The 1sσ level of LiH³⁺ at R = 0.3 bohr

An electron in ℝ³ has H = −½Δ − 3/r_A − 1/r_B in atomic units, with A and B fixed 0.3 apart. In ξ = (r_A+r_B)/0.3 and η = (r_B−r_A)/0.3, 1sσ has axial angular momentum m = 0, no node in ξ and no node in η. We enclose the 1sσ eigenvalue E.

Bounds are rounded outwards (lower ones down, upper ones up). Gaps and percentages come from the printed numbers, unless stated otherwise.

At R = 0 the level is the 1s state of charge 4, at −8. At large R, 1sσ becomes A's n = 1 parabolic state with n₁ = 0, n₂ = 0, at −9/2.

With E = −(200/9)p², 2r_Ar_B(H−E) splits into
X = −∂(ξ²−1)∂ + p²(ξ²−1) − 1.2ξ on ξ > 1 and Y = −∂(1−η²)∂ + p²(1−η²) − 0.6η on |η| < 1.
Let α be X's lowest eigenvalue, and β Y's lowest. Both grow with p, and they cancel at the p of 1sσ. So any p and λ with α ≥ λ ≥ −β prove E ≥ −(200/9)p², and the reverse inequalities prove the reverse.

For a lower bound take p = 0.563 and λ = −0.145, and put ν = 1.2/2p = 600/563 and x = 1.126(ξ−1). Expand in Laguerre functions, f = e^(−x/2) Σ cₖLₖ(x). X is the diagonal 2.252(k+1/2) − ν(ν−1) − 1.2, plus D†D with D = x d/dx + x/2 − 37/563. D†D is a sum of squares that link neighbouring k. Dropping the squares that reach k ≥ 2 can only lower X + 0.145. It leaves a diagonal tail ≥ 4.50 and this form, exact in the proof and rounded here:
0.0009616c₀² + 2.253c₁² + (0.06572c₀ + c₁)².
Gaussian elimination, here and below on the exact form, gives the pivots 0.00528 (c₀), 2.44 (c₁). Each negative one counts an eigenvalue under λ, and with no negative pivot, α ≥ −0.145.

On series Σ (2l+1)uₗPₗ(η) of Legendre polynomials, Y − 0.145 has the form Σ [(2l+1)(l²+l−0.745)uₗ² + 0.6(l+1)(uₗ−uₗ₊₁)² + 0.316969(l+1)(l+2)(uₗ−uₗ₊₂)²/(2l+3)]. Dropping the squares that reach l ≥ 4 leaves a tail ≥ 19.255 and this symmetric 4×4 band matrix:
l | diagonal | to l+1 | to l+2 | pivot
0 | 0.06631 | −0.6 | −0.2113 | 0.0663
1 | 5.945 | −1.2 | −0.3804 | 0.517
2 | 29.49 | −1.8 | – | 10.1
3 | 80.97 | – | – | 79.0
With no negative pivot, β ≥ 0.145 and E ≥ −(200/9)(0.563)² ≥ −7.044.

For an upper bound keep every square, but set the coefficients with k ≥ 2 or l ≥ 4 to zero, which can only raise α and β. At p = 0.56, λ = −0.15 and ν = 15/14, X + 0.15 gives
−0.006531c₀² + 2.233c₁² + (0.07143c₀ + c₁)² + (−0.9286c₁)²,
which is about −0.0014 at (c₀, c₁) = (1, 0), so α < −0.15. Y − 0.15 gives Σ [(2l+1)(l²+l−0.75)uₗ² + 0.6(l+1)(uₗ−uₗ₊₁)² + 0.3136(l+1)(l+2)(uₗ−uₗ₊₂)²/(2l+3)], which is about −0.089 at (u₀, u₁, u₂, u₃) = (9, 1, 0, 0). So β < 0.15 and E < −6.968.

Keeping N Laguerre and L Legendre terms, and tuning p, gives these bounds on E. The spreads are the distances between the two bounds on α, and on β, at the true p.
N | L | α spread | β spread | lower | upper | gap/(−E) | time
0 | 0 | – | – | −14.5 | none | – | 7 ms
2 | 2 | 0.0003 | 0.2 | −8.55 | −6.99 | 22% | 7 ms
2 | 4 | 0.0003 | 7×10⁻⁵ | −7.0128 | −7.0107 | 0.030% | 7 ms
3 | 6 | 4×10⁻⁵ | 2×10⁻⁹ | −7.01146 | −7.01124 | 0.0031% | 7 ms
4 | 6 | 8×10⁻⁶ | 2×10⁻⁹ | −7.011345 | −7.011303 | 0.00060% | 9 ms
5 | 6 | 2×10⁻⁶ | 2×10⁻⁹ | −7.0113249 | −7.0113151 | 0.00014% | 9 ms
6 | 6 | 5×10⁻⁷ | 2×10⁻⁹ | −7.0113205 | −7.0113177 | 4.0×10⁻⁵% | 7 ms
8 | 6 | 5×10⁻⁸ | 2×10⁻⁹ | −7.01131900 | −7.01131872 | 4.0×10⁻⁶% | 7 ms
The first row, with no squares, solves 2p + 0.6/p − 0.36/p² = 1.8. With long cuts but one whole group of squares omitted, the bound is −10.5 without 0.6(1−η) (50% too low), −8.44 without p²(1−η²) (20% too low) and −7.029 without D†D (0.25% too low).

Uncertified, the eigenfunctions of X and Y for 1sσ have ⟨ξ⟩ = 1.923, ⟨ξ²⟩ = 4.536, ⟨η⟩ = 0.205 and ⟨η²⟩ = 0.356. So ⟨1/r_A⟩ = (20/3)(1.923 + 0.205)/(4.536 − 0.356) = 3.39, ⟨1/r_B⟩ = (20/3)(1.923 − 0.205)/(4.536 − 0.356) = 2.74. Their unrounded values give ⟨−½Δ⟩ = 5.91 and, by the virial theorem, dE/dR = 3.7.

Changing the number of ξ nodes from 0, cuts that reach a gap of 0.01% before rounding give:
level | ξ, η nodes | p | N | L | E
1sσ | 0, 0 | 0.56 | 3 | 4 | [−7.0119, −7.0112]
2sσ | 1, 0 | 0.29 | 4 | 4 | [−1.8695, −1.8693]
3sσ | 2, 0 | 0.20 | 10 | 4 | [−0.84951, −0.84950]
4sσ | 3, 0 | 0.15 | 23 | 3 | [−0.48327, −0.48323]
5sσ | 4, 0 | 0.12 | 46 | 3 | [−0.31139, −0.31137]
Written as −16/(2(n−δ)²), their midpoints have the quantum defects δ ≈ −0.068, −0.069, −0.069, −0.069 and −0.069.